(s + p)⊗t₁ᵤ pseudo-Jahn–Teller model: bounds on ⟨σz⟩

A level |s⟩ (σz = −1) and three degenerate levels |i⟩ (σz = +1) are mixed by three degenerate vibrations aᵢ. Their number of quanta, N = Σaᵢ†aᵢ, has no cut-off, and in units of one quantum
H = N + 2.5σz + Σᵢ(|s⟩⟨i| + |i⟩⟨s|)(aᵢ + aᵢ†).
Enclose ⟨σz⟩ in the lowest of the states that H connects to |s⟩ with no quanta.

Bounds are rounded outwards (lower ones down, upper ones up), and pivots are rounded down. Widths come from the printed numbers.

Rotations and reflections leave one state for each N: (Σaᵢ†²)ʲ on the starting state for N = 2j, and Σaᵢ†|i⟩⟨s| on that for N = 2j+1. Raising an |s⟩ state gives Σaᵢaᵢ† = N + 3 as the squared norm, and lowering it gives N. In this chain d(n) = ⟨n|H|n⟩ and β(n) = ⟨n−1|H|n⟩², counting sites from 0.
d(2j) = 2j − 2.5, β(2j) = 2j.
d(2j+1) = (2j+1) + 2.5 = 2j + 3.5, β(2j+1) = 2j+3.
Thus d = −2.5, 3.5, −0.5, 5.5, 1.5, 7.5, 3.5, 9.5, … and β = 0, 3, 2, 5, 4, 7, 6, 9, ….

The lowest state is a trial state for H + εσz, whose lowest level therefore obeys E(ε) ≤ E(0) + ε⟨σz⟩. So E(0) is needed from above, and E(±ε) from below. The state ψ = (200, −63, 47, −14, 7, −2) has Σψ² = 46427 and Σdψ² = −100000 + 13891.5 − 1104.5 + 1078 + 73.5 + 30 = −86031.5, and the links subtract 2(12600√3 + 2961√2 + 658√5 + 98√4 + 14√7) ≥ 55431.3, so ⟨H⟩ ≤ (−86031.5 − 55431.3)/46427 ≤ −3.0469. Its own value of σz, (−40000 + 3969 − 2209 + 196 − 49 + 4)/46427 ≈ −0.820, is no bound.

For ε = 0.05, d(2j) = 2j − 2.55 and d(2j+1) = 2j + 3.55. For any weight q > 0, a link can lower the energy by at most qψ(n)² + (β/q)ψ(n−1)², by a completed square. So H ≥ diag R, with R(n) = d(n) − q(n) − β(n+1)/q(n+1) and q(0) = 0. The weights q(2j) = 0.8(2j) and q(2j+1) = 0.8(2j+3) give
R(2j) = 2j − 2.55 − 0.8(2j) − 1.25 = 0.4j − 3.8,
R(2j+1) = 2j + 3.55 − 0.8(2j+3) − 1.25 = 0.4j − 0.1.
Beyond site 5, R(n) ≥ R(6) = −2.6 ≥ x = −3.0884, so there the pivots of H − x, eliminated inwards by p(n) = d(n) − x − β(n+1)/p(n+1), are at least q(n). From q(6) = 4.8, rounding down:
p(5): 10.6384 − 6/4.8 → 9.3884
p(4): 4.5384 − 7/9.3884 → 3.7927
p(3): 8.6384 − 4/3.7927 → 7.5837
p(2): 2.5384 − 5/7.5837 → 1.879
p(1): 6.6384 − 2/1.879 → 5.574
p(0): 0.5384 − 3/5.574 → 0.0001
All are positive, so E(0.05) ≥ −3.0884.

For ε = −0.05, d(2j) = 2j − 2.45 and d(2j+1) = 2j + 3.45. The same q gives R(2j) = 0.4j − 3.7 and R(2j+1) = 0.4j − 0.2. Beyond site 5, R(n) ≥ R(6) = −2.5 ≥ x = −3.0064, and from q(6) = 4.8:
p(5): 10.4564 − 6/4.8 → 9.2064
p(4): 4.5564 − 7/9.2064 → 3.796
p(3): 8.4564 − 4/3.796 → 7.4026
p(2): 2.5564 − 5/7.4026 → 1.8809
p(1): 6.4564 − 2/1.8809 → 5.393
p(0): 0.5564 − 3/5.393 → 0.0001
So E(−0.05) ≥ −3.0064.

Hence ⟨σz⟩ ≥ (−3.0884 + 3.0469)/0.05 = −0.83 and ⟨σz⟩ ≤ (−3.0469 + 3.0064)/0.05 = −0.81. With more digits in the energies:
last site kept | ε | lower | upper | width/range of σz
2 | ±0.1 | −1.48 | −0.15 | 0.67
2 | ±0.01 | −7.4 | 5.8 | 6.6
2 | ±0.001 | −67 | 65 | 66
5 | ±0.1 | −0.826 | −0.813 | 0.0065
5 | ±0.01 | −0.831 | −0.808 | 0.012
5 | ±0.001 | −0.93 | −0.71 | 0.11
11 | ±0.1 | −0.825 | −0.814 | 0.0055
11 | ±0.01 | −0.8201 | −0.8190 | 5.5e-4
11 | ±0.001 | −0.81962 | −0.81950 | 6.0e-5

The curvature −E″(0) ≈ 0.11 adds about 0.11|ε| to the width at small ε, while errors in the energies are divided by |ε|. From the row with last site 11 and ε = ±0.001, −0.81962 ≤ ⟨σz⟩ ≤ −0.81950.